Raising a lower bound with batches of operators: 8 electrons in 6 orbitals of isodiazene with its N1–N2 bond stretched to 1.85 Å

Isodiazene (H₂N₂, SMILES [NH2+]=[N-], with its heavy atoms numbered from the left), with its N1–N2 bond stretched from 1.19 to 1.85 Å. It lies in the yz plane. Bond lengths in Å: N1–H4 1.06. We keep 8 electrons in 6 atom-centred combinations of RHF/6-31G* orbitals, and freeze the other 8. They are 1 = sp(N1→H4), 2 = s(H4), 3 = s(N2), 4 = px(N1), 5 = py(N2), 6 = px(N2).

Let a_p and b_p remove an up and a down electron from orbital p, and E_pq = a_p†a_q + b_p†b_q. Then H = Σ h_pq E_pq + ½ Σ (pq|rs) (E_pq E_rs − δ_qr E_ps) is defined by these rounded integrals, with h_pq = h_qp and (pq|rs) = (qp|rs) = (rs|pq). Any others are set to zero. That can drop small repulsion integrals, apart from their mean field, which we add to h. With that and the rounding, this H is only a model of the active space. Energies are in millihartree.
h11 = −3492, h22 = −2438, h33 = −3844, h44 = −3088, h55 = −3403, h66 = −3436, h12 = −428, h13 = 16, h15 = −11, h23 = −26, h25 = 1, h35 = −18, h46 = 24
(11|11) = 945, (11|22) = 519, (11|33) = 244, (11|44) = 669, (11|55) = 257, (11|66) = 257, (22|22) = 766, (22|33) = 189, (22|44) = 392, (22|55) = 198, (22|66) = 197, (33|33) = 713, (33|44) = 252, (33|55) = 668, (33|66) = 679, (44|44) = 649, (44|55) = 263, (44|66) = 268, (55|55) = 697, (55|66) = 637, (66|66) = 721
(12|12) = 15, (14|14) = 75, (24|24) = 7, (35|35) = 135, (36|36) = 135, (46|46) = 2, (56|56) = 36
(11|12) = 3, (11|13) = 3, (11|15) = −13, (11|23) = −5, (11|35) = 5, (11|46) = −13, (22|12) = 24, (22|15) = −5, (22|23) = −6, (22|25) = −2, (22|35) = 9, (22|46) = −3, (33|25) = 2, (33|46) = −17, (44|12) = −8, (44|15) = −5, (44|23) = −3, (44|46) = −9, (55|13) = −3, (55|23) = 2, (55|25) = 2, (55|46) = −13, (66|13) = −3, (66|23) = 2, (66|25) = 2, (66|46) = −16
(12|35) = 2, (14|16) = −4, (14|24) = 9, (14|36) = 4, (15|35) = −2, (16|36) = −2, (24|36) = 3, (25|35) = 2, (34|36) = −5

E₀ is the lowest energy of this finite-basis H for 8 electrons with total spin 0. ⟨H⟩ is linear in the moments γ_pq = ⟨E_pq⟩ and Γ(pq|rs) = ⟨E_pq E_rs⟩ − δ_qr γ_ps, the spin-free one- and two-electron reduced density matrices (RDMs). As H is real, we can take the state to be real, with γ_pq = γ_qp and Γ(pq|rs) = Γ(rs|pq) = Γ(qp|sr). Minimizing ⟨H⟩ over all values of the moments that meet a chosen set of necessary conditions is a semidefinite program, and gives a lower bound (the variational 2-RDM method, or bootstrap).

Our operators are the excitations E_pq, the triplet excitations M_pq = √6 b_p†a_q, the singlet pairs S_pq = b_q a_p + b_p a_q, the triplet pairs T_pq = √6 a_q a_p, the hole pairs S† and T†, and c_p = √2 a_p and c†. The square roots only clear fractions. Averaging a state over all directions of its spin leaves γ and Γ unchanged, so we always do so, for trial states too. Then γ and Γ determine the averages of our operators' products, through ⟨a_p†a_q⟩ = γ_pq/2, ⟨a_p†b_r†b_s a_q⟩ = [2Γ(pq|rs) + Γ(ps|rq)]/6 and ⟨a_p†a_r†a_s a_q⟩ = [Γ(pq|rs) − Γ(ps|rq)]/6, and the same with a and b exchanged.

The N-representability conditions that we impose are:
- Sum rules, two for the number of electrons and one for the total spin: Σ γ_pp = 8, Σ_r Γ(pq|rr) = 7γ_pq and Σ_r Γ(pr|rq) = −2γ_pq.
- The square O†O has ⟨O†O⟩ ≥ 0 for every real combination O of the operators in a chosen basis, so that their moment matrix ⟨A†B⟩ is positive semidefinite. It has a block for each type of operator, and the constant 1 counts as type E. Complete blocks give the P (S, T), Q (S†, T†) and G (E, M) conditions.

For a cubic operator O, the three-body terms cancel in the anticommutator {O†, O} = O†O + OO†, which we take as its square. So ⟨{O†, O}⟩ ≥ 0 is one more condition on the same moments (Erdahl). Cubic operators in the basis get blocks of their own, with entries ⟨{A†, B}⟩. The blocks Ec and Ma hold the products E_pq c_r (spin 1/2) and M_pq a_r (spin 3/2), and if complete they give the T2 condition. Sc and Ta hold S_pq c_r (spin 1/2) and T_pq a_r (spin 3/2), and give T1. Not all are independent, as S_pq c_r + S_qr c_p + S_rp c_q = 0.

This H is small enough to diagonalize, so we do that first. To make a trial state, we take the main kets of the exact lowest state, and optimize and round their amplitudes. This trial state, which we don't normalize, gives an upper bound. In its kets, pq creates the singlet pair a_p†b_q† + a_q†b_p†, and pp creates a_p†b_p†.
ψ = 500|11 33 44 55⟩ + 459|12 33 44 55⟩ + 289|22 33 44 55⟩ + 197|11 33 46 55⟩ + 159|12 33 46 55⟩ − 147|11 33 44 66⟩ − 136|12 33 44 66⟩ − 86|22 33 44 66⟩ + 81|22 33 46 55⟩ − 46|11 44 55 66⟩ − 43|12 44 55 66⟩ − 27|22 44 55 66⟩ + 24|11 33 55 66⟩ − 23|11 25 33 44⟩ + 20|11 23 44 55⟩ − 18|11 25 33 46⟩ + 16|12 33 55 66⟩ − 16|13 22 44 55⟩ + 14|15 22 33 44⟩ − 12|11 22 33 55⟩ + 11|11 23 46 55⟩ + 11|14 26 33 55⟩ + 10|15 22 33 46⟩ − 7|13 22 46 55⟩ + 7|22 33 55 66⟩ − 6|11 23 44 66⟩ + 5|13 22 44 66⟩ − 5|15 33 44 66⟩ + 4|11 22 33 66⟩ − 4|25 33 44 66⟩ − 3|11 25 33 66⟩ + 2|11 25 44 66⟩ − 2|13 44 55 66⟩
Its energy is U ≈ −16551.873, and its correlation energy, counted from the determinant of its most occupied natural orbitals, is 41. The orbitals hold 1.25, 0.76, 1.99, 1.81, 1.87 and 0.33 electrons, each rounded separately. By the gap we mean U minus the lower bound, and by a gain or loss a rise or fall of the lower bound. We also use E₀ to judge our progress and decide when to stop.

We start with every linear and quadratic operator in the basis. The bound is then −16556.59.

For a large molecule, one solve for each operator is too slow, so here we add batches of up to 5. A candidate is an operator or small group that would give its block a negative eigenvalue at the minimizer, and its square is that of the lowest eigenvector. In each round we shortlist up to 80 candidates, by cheap estimates that use ψ. Choices are made before rounding, and ties or very near ties are broken arbitrarily. Gains, losses and computed bounds follow from the rounded gaps, so a very small gain or loss shows as zero. Moments, matrix entries, weights and other diagnostics are each rounded from unrounded values, so they can disagree in the last digits, or show as zero when small. Numbers are computed in floating point unless they are called proved. Proved bounds are rounded outwards, and the windows between them come from the printed numbers, as do percentages. By the minimizer we mean the optimal moments, taken near their analytic centre if they aren't unique.

If a square averages to −v at the minimizer, forcing it up to zero should raise the bound by about kv²/2, where k is its stiffness. A new operator often gains more than that, since it allows other squares too. One extra solve gives the stiffness of every square: 1/k = gᵀ(∇²Φ)⁻¹g, where g is the gradient of that average with respect to the independent moments, and Φ = −μ Σ log det is the interior-point solver's barrier, summed over the blocks and scalar inequalities, at the central path's point with μ = gap/200.

Candidates can overlap, if they push the minimizer the same way. With C_ij = g_iᵀ(∇²Φ)⁻¹g_j, the overlap of two is C_ij/√(C_ii C_jj), and a batch's joint estimate is the maximum of w·v − wᵀCw/2 over weights w ≥ 0. We fill batches in several ways: by violation per operator, by estimate per operator, by whatever adds most to the joint estimate per operator, and by estimate within each of the two most promising blocks, if that gives a full batch that is new. To offset the factors √6, we divide the violations in blocks Ma and Ta by 1.5 before comparing them. We then solve again for each batch and keep the best. The gains of single candidates and pairs are shown only for comparison, and the pairs are mostly those with the lowest and highest overlaps.

The dual solution is a certificate: it writes ⟨H⟩ as the bound plus nonnegative terms, such as weighted squares. A term's slack is its value in ψ, so the slacks add up to the gap and show where the bound, or ψ, falls short. In a tight certificate, an operator's square can therefore have a large weight only if the operator nearly annihilates ψ. A certificate's split into squares isn't unique, so squares that we quote in different places can come from different splits.

Round 1. The gap is 4.72.
Slack in each block or other part of the certificate, leaving out any that rounds to zero: E 2.47, M 0.71, S 0.64, S† 0.64, T† 0.26.
Terms with most slack, taking at most one from each block: the square of E11 + 0.94 E22 + 0.51 E44 − 2.6 + … with weight 403 has 2.2; the square of S24 − 0.8 S14 + 0.2 S26 − 0.11 S16 + … with weight 23 has 0.6; the square of S44† + 0.24 S11† + 0.17 S12† + 0.16 S46† + … with weight 108 has 0.44.
The candidates in any of the batches:
add | lowest eigenvector of the enlarged matrix | eigenvalue −v | eigenvector's square in ψ | k | kv²/2 | gain
M11a6, M22a6, M44a6 | 0.8 M44a6 − 0.4 M11a6 − 0.4 M22a6 | −0.012 | 0.0049 | 900 | 0.06 | 0.10
M45a6 | M45a6 | −0.030 | 0.012 | 1800 | 0.81 | 0.88
M51a2 | M51a2 | −0.0072 | 0.0012 | 810 | 0.02 | 0.02
S14c2, S24c1 | 0.7 S14c2 − 0.7 S24c1 | −0.021 | 0.014 | 2500 | 0.55 | 0.46
S14c2, S24c1, S24c5 | 0.7 S14c2 − 0.7 S24c1 + 0.06 S24c5 | −0.026 | 0.0095 | 2900 | 1.0 | 0.73
S33c5, S66c5 | S66c5 + 0.07 S33c5 | −0.011 | 0.025 | 220 | 0.01 | 0.02
Some pairs of them:
one | other | overlap | gain from both
M11a6, M22a6, M44a6 | S14c2, S24c1, S24c5 | 0.38 | 0.73
M11a6, M22a6, M44a6 | S33c5, S66c5 | 0.74 | 0.10
M45a6 | S33c5, S66c5 | 0.23 | 0.88
M51a2 | S33c5, S66c5 | −0.28 | 0.06
The batches:
filled by | candidates | sum of estimates | joint estimate | gain
most violated | M45a6; S14c2, S24c1; S33c5, S66c5 | 1.37 | 1.0 | 0.96
highest estimates | M45a6; S14c2, S24c1, S24c5; M51a2 | 1.83 | 1.3 | 1.14
best joint estimate | M45a6; S14c2, S24c1, S24c5; M51a2 | 1.83 | 1.3 | 1.14
block Sc only | S14c2, S24c1, S24c5; S33c5, S66c5 | 1.01 | 1.0 | 0.76
block Ma only | M45a6; M11a6, M22a6, M44a6; M51a2 | 0.89 | 0.88 | 0.98
We keep M45a6, M51a2, S14c2, S24c1 and S24c5.

Round 2. The gap is 3.58.
The off-diagonal moments that lower the minimizer's energy most, relative to ψ, are Γ(36|63) = −0.335 (−0.316 in ψ; coefficient 135 in ⟨H⟩, counting every term with this moment), Γ(33|46) = 1.14 (1.08 in ψ; coefficient −34 in ⟨H⟩) and Γ(46|55) = 1.13 (1.08 in ψ; coefficient −26 in ⟨H⟩).
The candidates in any of the batches:
add | eigenvector | −v | in ψ | k | kv²/2 | gain
M41a6 | M45a6 + 0.05 M41a6 + … | −0.0039 | 0.0075 | 25000 | 0.19 | 0.16
M42a4, M65a6 | M45a6 + 0.09 M65a6 + 0.09 M42a4 − 0.05 M51a2 | −0.010 | 0.0025 | 14000 | 0.70 | 0.61
M42a6 | M45a6 − 0.04 M42a6 − 0.03 M51a2 | −0.0039 | 0.0076 | 23000 | 0.17 | 0.16
M64a5 | M45a6 − 0.03 M64a5 | −0.0048 | 0.0053 | 17000 | 0.20 | 0.22
S14c3 | 0.7 S14c2 − 0.7 S24c1 + 0.07 S24c5 − 0.04 S14c3 | −0.0042 | 0.0060 | 29000 | 0.26 | 0.14
S22c4 | 0.8 S14c2 − 0.6 S24c1 + 0.08 S22c4 + 0.07 S24c5 | −0.0040 | 0.010 | 24000 | 0.19 | 0.14
S22c4, S25c4 | 0.8 S14c2 − 0.6 S24c1 + 0.09 S24c5 + 0.07 S22c4 + … | −0.0063 | 0.0082 | 23000 | 0.46 | 0.24
S24c3 | 0.7 S14c2 − 0.7 S24c1 + 0.07 S24c5 − 0.05 S24c3 | −0.0040 | 0.0061 | 30000 | 0.24 | 0.13
S25c4, S26c1 | 0.7 S14c2 − 0.7 S24c1 + 0.1 S24c5 − 0.09 S26c1 + … | −0.0068 | 0.0093 | 20000 | 0.46 | 0.27
S26c1 | 0.7 S14c2 − 0.7 S24c1 − 0.09 S26c1 + 0.08 S24c5 | −0.0044 | 0.011 | 25000 | 0.24 | 0.16
S34c2 | 0.7 S14c2 − 0.7 S24c1 + 0.07 S24c5 + 0.05 S34c2 | −0.0041 | 0.0061 | 26000 | 0.22 | 0.13
Some pairs of them:
one | other | overlap | gain from both
M42a4, M65a6 | S25c4, S26c1 | 0.02 | 0.79
M64a5 | S25c4, S26c1 | −0.16 | 0.47
S14c3 | S24c3 | 0.99 | 0.14
S24c3 | S34c2 | 0.96 | 0.18
The batches:
filled by | candidates | sum of estimates | joint estimate | gain
most violated | S26c1; S14c3; S34c2; S22c4; S24c3 | 1.15 | 0.35 | 0.43
highest estimates | M42a4, M65a6; S14c3; S24c3; S26c1 | 1.44 | 1.0 | 0.87
best joint estimate | M42a4, M65a6; S22c4; S25c4, S26c1 | 1.35 | 1.1 | 0.79
block Ma only | M42a4, M65a6; M64a5; M41a6; M42a6 | 1.26 | 0.72 | 0.71
block Sc only | S14c3; S24c3; S26c1; S22c4, S25c4 | 1.20 | 0.53 | 0.51
We keep M42a4, M65a6, S14c3, S24c3 and S26c1. To see why M45a6 and M65a6 go together, note that M45a6|12 33 55 66⟩ = −M65a6|12 33 46 55⟩. These kets have amplitudes 16 and 159 in ψ, so they cancel in M45a6 + 0.1 M65a6. Its square averages to 0.0058 in ψ, against 0.012 for M45a6 alone. The new certificate has M65a6 in the square of M45a6 − 0.26 M51a2 + 0.09 M42a4 + 0.09 M65a6, with weight 71, and its cross terms with M65a6 supply −25 of the coefficient −26 of Γ(46|55) in ⟨H⟩.

Round 3. The gap is 2.708.
Slack by part: E 1.31, M 0.45, S 0.07, S† 0.19, T† 0.21, Ma 0.19, Sc 0.29.
Terms with most slack: the square of E11 + E22 + 0.37 E44 − 2.26 + … with weight 210 has 0.9; the square of M34 + 0.61 M43 − 0.39 M36 + 0.26 M63 + … with weight 26 has 0.29.
The candidates in any of the batches:
add | eigenvector | −v | in ψ | k | kv²/2 | gain
M11a5 | M45a6 + 0.09 M65a6 + 0.08 M42a4 − 0.04 M11a5 + … | −0.0025 | 0.0027 | 66000 | 0.21 | 0.157
M12a5 | M45a6 + 0.08 M65a6 + 0.08 M42a4 − 0.06 M12a5 + … | −0.0026 | 0.0030 | 61000 | 0.21 | 0.157
M21a5, M61a4 | M45a6 + 0.1 M42a4 + 0.09 M65a6 + 0.03 M21a5 + … | −0.0039 | 0.0013 | 58000 | 0.44 | 0.269
M21a5, M62a4 | M45a6 + 0.1 M42a4 + 0.09 M65a6 + 0.04 M62a4 + … | −0.0040 | 0.0011 | 57000 | 0.46 | 0.277
M22a5 | M45a6 + 0.09 M65a6 + 0.08 M42a4 + 0.04 M22a5 + … | −0.0027 | 0.0029 | 64000 | 0.23 | 0.171
M62a4 | M45a6 − 0.2 M51a2 + 0.1 M42a4 + 0.04 M62a4 + … | −0.0017 | 0.0010 | 120000 | 0.17 | 0.122
S15c4 | 0.7 S14c2 − 0.7 S24c1 − 0.1 S26c1 + 0.04 S15c4 + … | −0.0026 | 0.0060 | 51000 | 0.17 | 0.108
S25c4 | 0.7 S14c2 − 0.7 S24c1 + 0.1 S24c5 + 0.05 S25c4 + … | −0.0023 | 0.0055 | 63000 | 0.17 | 0.097
S25c6 | 0.7 S14c2 − 0.7 S24c1 + 0.1 S25c6 − 0.1 S26c1 + … | −0.0018 | 0.0058 | 57000 | 0.092 | 0.072
S33c5, S46c5, S66c5 | S66c5 − 0.1 S46c5 + 0.08 S33c5 | −0.013 | 0.014 | 470 | 0.040 | 0.044
S45c1 | 0.7 S14c2 − 0.7 S24c1 − 0.1 S26c1 − 0.04 S45c1 + … | −0.0024 | 0.0058 | 45000 | 0.13 | 0.096
S45c2 | 0.7 S14c2 − 0.7 S24c1 − 0.1 S26c1 − 0.05 S45c2 + … | −0.0023 | 0.0056 | 62000 | 0.16 | 0.097
Some pairs of them:
one | other | overlap | gain from both
M62a4 | S33c5, S46c5, S66c5 | −0.22 | 0.181
S15c4 | S45c1 | 0.97 | 0.111
S25c4 | S45c2 | 1.00 | 0.097
The batches:
filled by | candidates | sum of estimates | joint estimate | gain
most violated | S33c5, S46c5, S66c5; S15c4; S45c1 | 0.340 | 0.22 | 0.149
highest estimates | M22a5; M21a5, M62a4; M11a5; M12a5 | 1.11 | 0.45 | 0.360
best joint estimate | M22a5; S25c4; M62a4; M21a5, M61a4 | 1.01 | 0.58 | 0.393
block Sc only | S15c4; S25c4; S45c2; S45c1; S25c6 | 0.722 | 0.18 | 0.113
We keep M21a5, M22a5, M61a4, M62a4 and S25c4. The new certificate has M61a4 in the square of M45a6 + 0.11 M65a6 + 0.1 M62a4 − 0.06 M61a4 + …, with weight 78.

Round 4. The gap is 2.315.
Off the diagonal, the energy is lowered most by Γ(36|36) = −0.145 (−0.138 in ψ; coefficient 135 in ⟨H⟩), Γ(35|53) = −1.858 (−1.852 in ψ; coefficient 135 in ⟨H⟩), Γ(33|46) = 1.098 (1.077 in ψ; coefficient −34 in ⟨H⟩) and Γ(14|14) = −0.016 (−0.007 in ψ; coefficient 75 in ⟨H⟩).
The candidates in any of the batches:
add | eigenvector | −v | in ψ | k | kv²/2 | gain
M34a6, M63a4 | M34a6 + 0.1 M63a4 − 0.09 M62a4 + 0.06 M61a4 + … | −0.010 | 0.0025 | 6800 | 0.34 | 0.241
M41a6 | 0.7 M51a2 − 0.5 M42a4 − 0.4 M45a6 + 0.2 M41a6 + … | −0.0033 | 0.0017 | 4700 | 0.026 | 0.060
M51a6, M52a4, M61a2 | M61a2 − 0.2 M52a4 + 0.1 M51a6 | −0.011 | 0.0080 | 2200 | 0.13 | 0.216
M52a5 | 0.8 M51a2 + 0.5 M52a5 − 0.3 M45a6 − 0.05 M42a4 + … | −0.0036 | 0.00080 | 330 | 0.002 | 0.006
M64a5 | 0.9 M45a6 + 0.3 M65a6 + 0.2 M62a4 + 0.07 M64a5 + … | −0.0010 | 0.0023 | 18000 | 0.009 | 0.028
S13c4 | 0.7 S14c2 − 0.7 S24c1 + 0.09 S24c5 − 0.03 S13c4 + … | −0.0012 | 0.0032 | 88000 | 0.063 | 0.047
S23c4 | 0.7 S14c2 − 0.7 S24c1 + 0.09 S24c5 − 0.03 S23c4 + … | −0.0011 | 0.0031 | 97000 | 0.059 | 0.043
S23c6 | 0.7 S14c2 − 0.7 S24c1 + 0.09 S24c5 − 0.05 S23c6 + … | −0.00057 | 0.0039 | 120000 | 0.019 | 0.022
S33c5, S46c5, S66c1, S66c5 | S66c5 − 0.1 S46c5 + 0.08 S33c5 + 0.04 S66c1 | −0.014 | 0.0094 | 520 | 0.051 | 0.060
S34c1 | 0.7 S14c2 − 0.7 S24c1 + 0.09 S24c5 + 0.03 S34c1 + … | −0.0012 | 0.0032 | 88000 | 0.063 | 0.047
S34c2 | 0.7 S14c2 − 0.7 S24c1 + 0.09 S24c5 + 0.03 S34c2 + … | −0.0011 | 0.0031 | 97000 | 0.059 | 0.043
Some pairs of them:
one | other | overlap | gain from both
M41a6 | M51a6, M52a4, M61a2 | −0.21 | 0.269
S13c4 | S34c1 | 1.00 | 0.047
S23c4 | S34c2 | 1.00 | 0.043
The batches:
filled by | candidates | sum of estimates | joint estimate | gain
most violated | S33c5, S46c5, S66c1, S66c5; M52a5 | 0.053 | 0.052 | 0.073
highest estimates | M34a6, M63a4; S13c4; S34c1; S23c4 | 0.525 | 0.37 | 0.275
best joint estimate | M34a6, M63a4; S13c4; M64a5; M41a6 | 0.438 | 0.44 | 0.418
block Ma only | M34a6, M63a4; M51a6, M52a4, M61a2 | 0.47 | 0.37 | 0.354
block Sc only | S13c4; S34c1; S23c4; S34c2; S23c6 | 0.263 | 0.066 | 0.048
We keep M34a6, M41a6, M63a4, M64a5 and S13c4. Note that M34a6|12 44 55 66⟩ = M63a4|12 33 44 55⟩. These kets have amplitudes −43 and 459 in ψ, so they cancel in M34a6 + 0.094 M63a4. Its square averages to 0.0020 in ψ, against 0.040 for M34a6 alone. The new certificate has M63a4 in the square of M34a6 + 0.1 M51a2 + 0.09 M63a4 − 0.09 M62a4 + …, with weight 46, and its cross terms with M63a4 supply 26 of the coefficient 135 of Γ(36|36) in ⟨H⟩.

Round 5. The gap is 1.897.
Terms with most slack: the square of E11 + 0.97 E22 + 0.41 E44 − 2.37 + … with weight 202 has 0.67; the square of M45a6 + 0.21 M65a6 + 0.21 M42a4 + 0.15 M62a4 + … with weight 85 has 0.14.
The candidates in any of the batches:
add | eigenvector | −v | in ψ | k | kv²/2 | gain
M11a2 | 0.6 M11a2 + 0.6 M51a2 − 0.4 M62a4 + 0.3 M61a4 + … | −0.0021 | 0.0073 | 3100 | 0.007 | 0.021
M14a6 | M34a6 − 0.2 M45a6 − 0.1 M62a4 − 0.06 M14a6 + … | −0.00048 | 0.0018 | 84000 | 0.010 | 0.018
M32a3 | 0.7 M34a6 + 0.5 M32a3 − 0.4 M51a2 + 0.3 M42a4 + … | −0.0015 | 0.0021 | 13000 | 0.015 | 0.032
M41a3, M41a5, M61a2 | M61a2 + 0.09 M41a3 − 0.07 M41a5 | −0.0055 | 0.0052 | 4800 | 0.073 | 0.158
M43a6 | 0.8 M43a6 − 0.5 M45a6 − 0.3 M42a4 + 0.2 M51a2 + … | −0.0034 | 0.0015 | 1400 | 0.008 | 0.017
M52a3 | 0.9 M51a2 − 0.3 M42a4 + 0.2 M41a6 − 0.05 M52a3 + … | −0.00042 | 0.0018 | 8800 | 0.001 | 0.002
S11c4, S22c4 | 0.8 S24c1 − 0.4 S14c2 + 0.4 S11c4 − 0.3 S22c4 + … | −0.0047 | 0.0029 | 4000 | 0.044 | 0.065
S12c6 | 0.7 S14c2 − 0.6 S24c1 − 0.3 S26c1 − 0.1 S12c6 + … | −0.00086 | 0.0029 | 28000 | 0.010 | 0.021
S16c2 | 0.7 S14c2 − 0.7 S24c1 − 0.2 S26c1 + 0.1 S16c2 + … | −0.00091 | 0.0030 | 23000 | 0.010 | 0.021
S16c5 | 0.7 S14c2 − 0.7 S24c1 + 0.1 S24c5 − 0.1 S16c5 + … | −0.00055 | 0.0035 | 44000 | 0.007 | 0.016
S33c5, S46c5, S66c1, S66c5 | S66c5 − 0.1 S46c5 + 0.08 S33c5 + 0.04 S66c1 | −0.013 | 0.0093 | 570 | 0.048 | 0.058
Some pairs of them:
one | other | overlap | gain from both
M11a2 | M41a3, M41a5, M61a2 | −0.05 | 0.175
M41a3, M41a5, M61a2 | M52a3 | −0.57 | 0.191
M43a6 | S33c5, S46c5, S66c1, S66c5 | 0.63 | 0.061
S12c6 | S16c2 | 1.00 | 0.021
The batches:
filled by | candidates | sum of estimates | joint estimate | gain
most violated | S33c5, S46c5, S66c1, S66c5; M43a6 | 0.056 | 0.047 | 0.061
highest estimates | M41a3, M41a5, M61a2; S11c4, S22c4 | 0.117 | 0.10 | 0.182
best joint estimate | M41a3, M41a5, M61a2; M52a3; M11a2 | 0.081 | 0.14 | 0.207
block Ma only | M41a3, M41a5, M61a2; M32a3; M14a6 | 0.098 | 0.094 | 0.190
block Sc only | S11c4, S22c4; S12c6; S16c2; S16c5 | 0.071 | 0.056 | 0.127
We keep M11a2, M41a3, M41a5, M52a3 and M61a2. The new certificate has M41a5 in the square of M61a2 + 0.09 M41a3 − 0.09 M41a5, with weight 61.

Round 6. The gap is 1.690.
Slack by part: E 0.44, M 0.11, S 0.11, S† 0.15, T† 0.25, Ma 0.58, Sc 0.05.
The candidates in any of the batches:
add | eigenvector | −v | in ψ | k | kv²/2 | gain
M31a5, M51a3 | 0.6 M51a3 − 0.6 M52a3 + 0.4 M31a5 − 0.3 M51a2 + … | −0.0055 | 0.0026 | 670 | 0.010 | 0.027
M42a5 | M61a2 + 0.09 M41a3 − 0.08 M41a5 − 0.06 M42a5 | −0.0016 | 0.0038 | 100000 | 0.13 | 0.098
M42a6 | 0.6 M11a2 + 0.5 M34a6 − 0.4 M45a6 − 0.1 M42a6 + … | −0.00053 | 0.0040 | 16000 | 0.002 | 0.010
M51a4 | M61a2 − 0.1 M51a4 + 0.09 M41a3 − 0.07 M41a5 | −0.0049 | 0.0041 | 5700 | 0.068 | 0.157
M61a3 | M61a2 − 0.08 M41a5 − 0.05 M61a3 + … | −0.00079 | 0.0045 | 150000 | 0.047 | 0.044
M61a5 | M61a2 + 0.09 M41a3 + 0.06 M61a5 + 0.04 M41a5 | −0.0049 | 0.0028 | 18000 | 0.22 | 0.277
M61a6 | 0.8 M51a2 − 0.4 M45a6 + 0.3 M34a6 − 0.3 M61a6 + … | −0.00080 | 0.0025 | 2100 | 0.001 | 0.011
M62a3 | M61a2 − 0.08 M41a5 − 0.06 M62a3 + … | −0.00083 | 0.0046 | 140000 | 0.048 | 0.045
M62a5 | M61a2 + 0.09 M41a3 + 0.05 M62a5 + … | −0.0022 | 0.0041 | 25000 | 0.061 | 0.095
M62a6 | 0.7 M51a2 + 0.5 M62a6 − 0.3 M62a4 + 0.3 M42a4 + … | −0.0023 | 0.0023 | 650 | 0.002 | 0.010
S11c4, S22c4 | 0.8 S24c1 − 0.5 S14c2 + 0.3 S11c4 − 0.3 S22c4 + … | −0.0021 | 0.0023 | 5000 | 0.011 | 0.021
S12c6 | 0.7 S14c2 − 0.7 S24c1 − 0.2 S26c1 − 0.07 S12c6 + … | −0.00019 | 0.0028 | 25000 | <0.001 | 0.003
S16c5 | 0.7 S14c2 − 0.7 S24c1 + 0.1 S24c5 − 0.1 S16c5 + … | −0.00063 | 0.0031 | 24000 | 0.005 | 0.011
S56c1 | 0.7 S14c2 − 0.7 S24c1 + 0.2 S24c5 + 0.1 S56c1 + … | −0.00081 | 0.0030 | 13000 | 0.004 | 0.012
Some pairs of them:
one | other | overlap | gain from both
M61a3 | M62a3 | 0.82 | 0.050
M61a5 | M61a6 | −0.41 | 0.327
M62a3 | S56c1 | −0.04 | 0.057
S16c5 | S56c1 | 0.90 | 0.015
The batches:
filled by | candidates | sum of estimates | joint estimate | gain
most violated | M51a4; M61a5; M31a5, M51a3; M62a6 | 0.300 | 0.25 | 0.365
highest estimates | M61a5; M42a5; M51a4; M62a5; M61a3 | 0.526 | 0.28 | 0.418
best joint estimate | M61a5; M61a6; M42a6; M42a5; M62a3 | 0.401 | 0.37 | 0.449
block Sc only | S11c4, S22c4; S16c5; S56c1; S12c6 | 0.020 | 0.013 | 0.053
We keep M42a5, M42a6, M61a5, M61a6 and M62a3. Note that M61a2|11 25 33 44⟩ = M61a5|11 33 44 55⟩. These kets have amplitudes −23 and 500 in ψ, so they cancel in M61a2 + 0.046 M61a5. Its square averages to 0.0066 in ψ, against 0.013 for M61a2 alone. The new certificate has M61a5 in the square of M61a2 + 0.06 M61a5 − 0.05 M62a3 + 0.04 M41a5 + …, with weight 92.

Round 7. The gap is 1.241.
Slack by part: E 0.32, M 0.09, S 0.12, S† 0.13, T† 0.18, Ma 0.38, Sc 0.02.
Terms with most slack: the square of M61a2 + 0.06 M61a5 − 0.05 M62a3 + 0.04 M41a5 + … with weight 92 has 0.17; the square of E11 − 0.78 E46 + 0.61 E44 − 2.16 + … with weight 63 has 0.13.
The candidates in any of the batches:
add | eigenvector | −v | in ψ | k | kv²/2 | gain
M11a4 | M61a2 + 0.06 M61a5 − 0.05 M62a3 + 0.016 M11a4 + … | −0.00044 | 0.0019 | 400000 | 0.039 | 0.035
M21a2 | 0.8 M11a2 + 0.4 M21a2 − 0.3 M41a6 + 0.2 M34a6 + … | −0.0020 | 0.0021 | 18000 | 0.036 | 0.063
M21a4 | M61a2 + 0.06 M61a5 − 0.05 M62a3 − 0.017 M21a4 + … | −0.00053 | 0.0018 | 350000 | 0.049 | 0.043
M22a3 | 0.9 M11a2 − 0.3 M62a4 − 0.2 M41a6 + 0.03 M22a3 + … | −0.0018 | 0.0031 | 19000 | 0.031 | 0.050
M22a4 | M61a2 + 0.06 M61a5 − 0.05 M62a3 − 0.016 M22a4 + … | −0.00042 | 0.0019 | 410000 | 0.036 | 0.033
M31a2 | 0.6 M11a2 + 0.6 M31a2 − 0.3 M51a2 + 0.3 M42a4 + … | −0.0020 | 0.0023 | 3500 | 0.007 | 0.013
M32a5, M51a3 | 0.7 M52a3 − 0.5 M51a3 + 0.3 M32a5 + 0.3 M51a2 + … | −0.0091 | 0.0025 | 560 | 0.023 | 0.037
M54a6 | 0.6 M54a6 + 0.5 M34a6 + 0.3 M11a2 − 0.3 M62a4 + … | −0.0021 | 0.0033 | 1000 | 0.002 | 0.008
S11c2, S22c1, S44c2 | 0.9 S22c1 + 0.5 S11c2 + 0.05 S44c2 | −0.0040 | 0.0032 | 13000 | 0.10 | 0.106
S22c4, S22c6 | 0.8 S14c2 − 0.5 S24c1 + 0.2 S22c4 + 0.08 S24c5 + … | −0.00094 | 0.0023 | 11000 | 0.005 | 0.009
Some pairs of them:
one | other | overlap | gain from both
M11a4 | M22a4 | 0.99 | 0.036
M21a2 | M22a3 | 0.75 | 0.082
M21a2 | S11c2, S22c1, S44c2 | −0.20 | 0.201
S11c2, S22c1, S44c2 | S22c4, S22c6 | −0.19 | 0.123
The batches:
filled by | candidates | sum of estimates | joint estimate | gain
most violated | M32a5, M51a3; M54a6; M21a2; M31a2 | 0.068 | 0.059 | 0.114
highest estimates | M21a4; M11a4; M21a2; M22a4; M22a3 | 0.191 | 0.10 | 0.133
best joint estimate | M21a4; M21a2; S11c2, S22c1, S44c2 | 0.185 | 0.19 | 0.217
block Sc only | S11c2, S22c1, S44c2; S22c4, S22c6 | 0.105 | 0.12 | 0.123
We keep M21a2, M21a4, S11c2, S22c1 and S44c2.

Round 8. The gap is 1.024.
The candidates in any of the batches:
add | eigenvector | −v | in ψ | k | kv²/2 | gain
M11a5 | 0.9 M45a6 − 0.2 M11a5 − 0.2 M11a2 − 0.2 M22a5 + … | −0.00070 | 0.00080 | 40000 | 0.010 | 0.023
M12a4 | M61a2 − 0.09 M12a4 + 0.07 M61a5 − 0.06 M21a4 + … | −0.0012 | 0.0025 | 21000 | 0.015 | 0.029
M12a6, M21a6, M22a6 | 0.8 M61a2 + 0.4 M21a6 + 0.4 M12a6 − 0.1 M22a6 + … | −0.0087 | 0.0047 | 270 | 0.010 | 0.036
M14a6 | 0.8 M34a6 − 0.5 M42a4 + 0.2 M41a6 − 0.1 M14a6 + … | −0.0015 | 0.0021 | 12000 | 0.014 | 0.041
M31a2 | 0.7 M11a2 + 0.5 M31a2 + 0.4 M21a2 − 0.2 M41a6 + … | −0.0017 | 0.00069 | 7200 | 0.010 | 0.022
M32a5, M51a3 | 0.7 M52a3 − 0.5 M51a3 + 0.3 M32a5 + 0.2 M51a2 + … | −0.0094 | 0.0025 | 470 | 0.021 | 0.034
M43a6 | 0.7 M43a6 − 0.5 M42a4 − 0.3 M45a6 − 0.2 M62a4 + … | −0.0020 | 0.00088 | 3900 | 0.008 | 0.016
M44a5 | 0.8 M45a6 + 0.5 M44a5 + 0.2 M34a6 − 0.2 M65a6 + … | −0.0015 | 0.00075 | 11000 | 0.012 | 0.029
M51a4 | M61a2 − 0.1 M41a5 − 0.1 M42a5 − 0.1 M51a4 + … | −0.0013 | 0.0016 | 7600 | 0.006 | 0.022
S14c6 | 0.9 S22c1 + 0.5 S11c2 + 0.06 S44c2 + 0.06 S14c6 | −0.00077 | 0.0032 | 88000 | 0.026 | 0.029
S16c4 | 0.9 S22c1 + 0.5 S11c2 + 0.06 S44c2 + 0.06 S16c4 | −0.00093 | 0.0034 | 74000 | 0.032 | 0.033
S24c6 | 0.9 S22c1 + 0.5 S11c2 + 0.06 S44c2 + 0.04 S24c6 | −0.00053 | 0.0031 | 130000 | 0.018 | 0.021
S46c1 | 0.9 S22c1 + 0.5 S11c2 + 0.08 S44c2 − 0.07 S46c1 | −0.0019 | 0.0042 | 20000 | 0.036 | 0.047
S46c2 | 0.9 S22c1 + 0.5 S11c2 + 0.06 S44c2 − 0.03 S46c2 | −0.00069 | 0.0033 | 84000 | 0.020 | 0.026
Some pairs of them:
one | other | overlap | gain from both
M12a4 | S46c1 | −0.29 | 0.089
M43a6 | M51a4 | −0.07 | 0.037
S14c6 | S16c4 | 0.96 | 0.047
S24c6 | S46c2 | 0.96 | 0.026
The batches:
filled by | candidates | sum of estimates | joint estimate | gain
most violated | M32a5, M51a3; M12a6, M21a6, M22a6 | 0.031 | 0.031 | 0.070
highest estimates | S46c1; S16c4; S14c6; S46c2; S24c6 | 0.132 | 0.037 | 0.062
best joint estimate | S46c1; M12a4; M43a6; M44a5; M51a4 | 0.077 | 0.10 | 0.162
block Ma only | M12a4; M14a6; M44a5; M31a2; M11a5 | 0.061 | 0.049 | 0.114
We keep M12a4, M43a6, M44a5, M51a4 and S46c1. The new certificate has M12a4 in the square of M61a2 − 0.05 M62a3 + 0.04 M61a5 − 0.03 M12a4 + …, with weight 87.

With 40 operators added, the bound is −16552.735 and the gap is 0.862. We stop here to keep the program small.

To judge what completing one block would gain, we can add up kv²/2 over the negative eigenvectors that it would have at the last minimizer:
block | lowest eigenvalue | Σ kv²/2 | gain
Ec | −0.012 | 1.3 | 0.715
Ma | −0.011 | 0.40 | 0.508
Sc | −0.0073 | 0.036 | 0.145
Ta | 0.0008 | 0 | 0.000
Completing every cubic block would leave a gap of 0.138.

Call an orbital full if it holds over 1.5 electrons in ψ, empty if under 0.5, and otherwise half-full. This is what the bound loses when a whole class of operators is taken out of the basis, leaving aside the constant and any linear operators:
block | takes electrons from | puts them into | operators | loss
Ma | half-full, half-full | half-full | 2 | 0.135
Ma | full, half-full | half-full | 4 | 0.210
Ma | empty, full | full | 3 | 1.843
Ma | full, half-full | full | 6 | 0.254
Ma | empty, half-full | full | 2 | 0.166
Ma | full, full | full | 1 | 0.033
Ma | half-full, half-full | full | 1 | 0.512
Ma | half-full, half-full | empty | 1 | 0.516
Ma | full, half-full | empty | 4 | 0.194
Ma | empty, half-full | empty | 1 | 0.076
Ma | full, full | empty | 2 | 0.130
Ma | empty, full | empty | 1 | 0.033
Sc | half-full, half-full, half-full | – | 2 | 0.165
Sc | full, full, half-full | – | 6 | 0.165
Sc | full, half-full, half-full | – | 2 | 0.009
Sc | empty, half-full, half-full | – | 1 | 0.009
Sc | empty, full, half-full | – | 1 | 0.054

The sum-of-squares certificate for the conditions that we chose, rounded to rational numbers and verified in exact arithmetic, proves E₀ ≥ −16552.735. These are some of its main squares:
weight | operator | slack
193 | E11 − 0.9 E12 − 0.65 E22 − 0.87 + … | 0.08
127 | S12† + 0.83 S11† + 0.45 S22† + 0.08 S44† + … | 0.01
115 | M45a6 + 0.16 M42a4 + 0.13 M21a2 + 0.1 M44a5 + … | 0.03
35 | M11a2 + 0.81 M34a6 + 0.53 M21a2 − 0.15 M41a6 + … | 0.07
7.6 | M42a4 − 0.93 M43a6 + 0.44 M62a4 − 0.41 M34a6 + … | 0.02
5.9 | S14c2 − 0.95 S24c1 + 0.12 S24c5 − 0.08 S26c1 + … | 0.02
Note that S14c2|12 33 44 55⟩ = S24c1|12 33 44 55⟩. So this ket of ψ is annihilated by S14c2 − S24c1. Its square averages to 0.028 in ψ, against 0.54 for S14c2 alone.

With the trial state, we have proved −16552.735 ≤ E₀ ≤ −16551.873, a window of 0.862, or 2.1% of ψ's correlation energy. Our earlier diagonalization gave E₀ ≈ −16551.966, so the lower bound is off by 0.769 and the upper by 0.093.